15 + 1 unequal charges on the sphere S² with the long-range repulsion −r

16 classical particles lie on the unit sphere in ℝ³: 15 of kind A with charge q = 1 and 1 of kind B with charge q = 4. A pair at chord distance r has the energy qq′ times −r. Enclose the lowest total energy E₀.

Bounds are rounded outwards (lower ones down, upper ones up). Unless stated otherwise, gaps come from the printed bounds, and shares of the gap are rounded so that they add up.

With t = x·y = 1 − r²/2, two unit charges have f(t) = −(2 − 2t)^(1/2). The zonal polynomials of S² are P₁ = t, P₂ = (3t² − 1)/2, P₃ = (5t³ − 3t)/2, P₄ = (35t⁴ − 30t² + 3)/8, … By the addition theorem, Σ_ij z_i z_j P_k(t_ij) ≥ 0 for any weights z.

First take z = q. Then any h = Σ c_k P_k ≤ f with c₁, c₂, … ≥ 0 gives E₀ ≥ [361c₀ − 31h(1)]/2, as Σq = 19 and Σq² = 31. That is the Delsarte–Yudin problem for M = 361/31 ≈ 11.645 equal particles. If their low multipoles vanished, a particle's partners would have Σ t^j = M⟨t^j⟩ − 1, with the uniform average ⟨t^j⟩, that is −1, 2.8817, −1, 1.329, −1, … The best h of degree m touches f at the nodes t of their Gauss or Radau rule, with weights w, and proves 15.5 Σ w f. The table uses the unrounded t and w.
m | t (w) | f(t) | lower bound
1 | −0.094 (10.65) | −1.479 | −244.06
2 | −1 (2.57), 0.195 (8.07) | −2.000, −1.269 | −238.53
3 | −0.644 (4.94), 0.382 (5.7) | −1.813, −1.112 | −237.14
4 | −1 (0.94), −0.460 (4.78), 0.435 (4.92) | −2.000, −1.709, −1.063 | −236.942

A single h touches f at the same t for all pairs, whatever their charges. Instead give pairs of the kinds a and b their own h_ab = c_ab + Σ G_k[a, b] P_k ≤ f. If the matrices G_k are positive semidefinite, each multipole term T_k = ½ Σ_ij q_i q_j G_k[a_i, a_j] P_k(t_ij) is nonnegative, and E is a constant plus Σ_pairs qq′(f − h_ab) + Σ T_k. A certificate of degree 4, checked in interval arithmetic, is
h_AA = −1.34254 + 0.7782 P₁ + 0.1584 P₂ + 0.0529 P₃ + 0.015 P₄
h_AB = −1.36412 + 0.723 P₁ + 0.0972 P₂ + 0.0083 P₃ − 0.0044 P₄
The lone B has no pair of its own, and G_k[B, B] = 0.6718, 0.0597, 0.0014, 0.0013. The G_k pass an exact positivity test, with determinants 6.6×10⁻⁵, 8.6×10⁻⁶, 5.2×10⁻⁶, 1.4×10⁻⁷. The constant is qq′c_ab for each pair, less ½q² Σ_k G_k[a, a] for each particle:
E₀ ≥ 105 × (−1.34254) + 60 × (−1.36412) − 7.5 × 1.0045 − 8 × 0.7342 = −236.22125.

Semidefinite programs give the best certificates. The middle columns are the dual optimum's nearest shell with at least 0.05 partners, as t (partners), and are uncertified.
degree | A around A | A around B | lower bound | seconds
1 | −0.009 (14) | −0.241 (15) | −243.71 | 0.07
2 | 0.307 (10.67) | −0.053 (11.87) | −238.13 | 0.1
4 | 0.592 (6) | 0.076 (9.12) | −236.216 | 0.2
5 | 0.646 (4.86) | 0.116 (8.14) | −236.0636 | 0.2
6 | 0.658 (4.55) | 0.128 (7.92) | −236.0412 | 0.2
10 | 0.658 (4.54) | 0.138 (7.65) | −236.0385 | 0.4
18 | 0.659 (4.52) | 0.137 (7.67) | −236.0381 | 0.4

The best of 800 numerical descents (point group C2v) has its nearest pairs in these ranges (up to four in a row).
pairs | t (partners) | energy of all such pairs
A around A | 0.72 to 0.61 (3.73), 0.55 (0.53), 0.4 (0.53), 0.22 (0.53) | −142.5264
A around B | 0.13 to 0.12 (8), −0.61 to −0.62 (6), −1 (1) | −93.5000
So −236.0381 ≤ E₀ ≤ −236.0264. Relative to the correlation energy (the 16.03 saved over random positions), the gap is 5.7% with a single h of degree 4, and with matrices 48% at degree 1, 13% at 2, 1.2% at 4, 0.23% at 5, 0.092% at 6, 0.075% at 10 and 0.073% at 18.

From unrounded values, the last gap comes from f − h on AA pairs (52%), T₇ (12%), T₆ (10%), T₅ (6%) and other terms, each no larger (20% in all). In the degree-18 certificate, the top eigenvectors of G₁, G₂, …, times the charges, weight a B 3.7, 2.36, 0.45, −1.14 times as much as an A, against the charge ratio 4.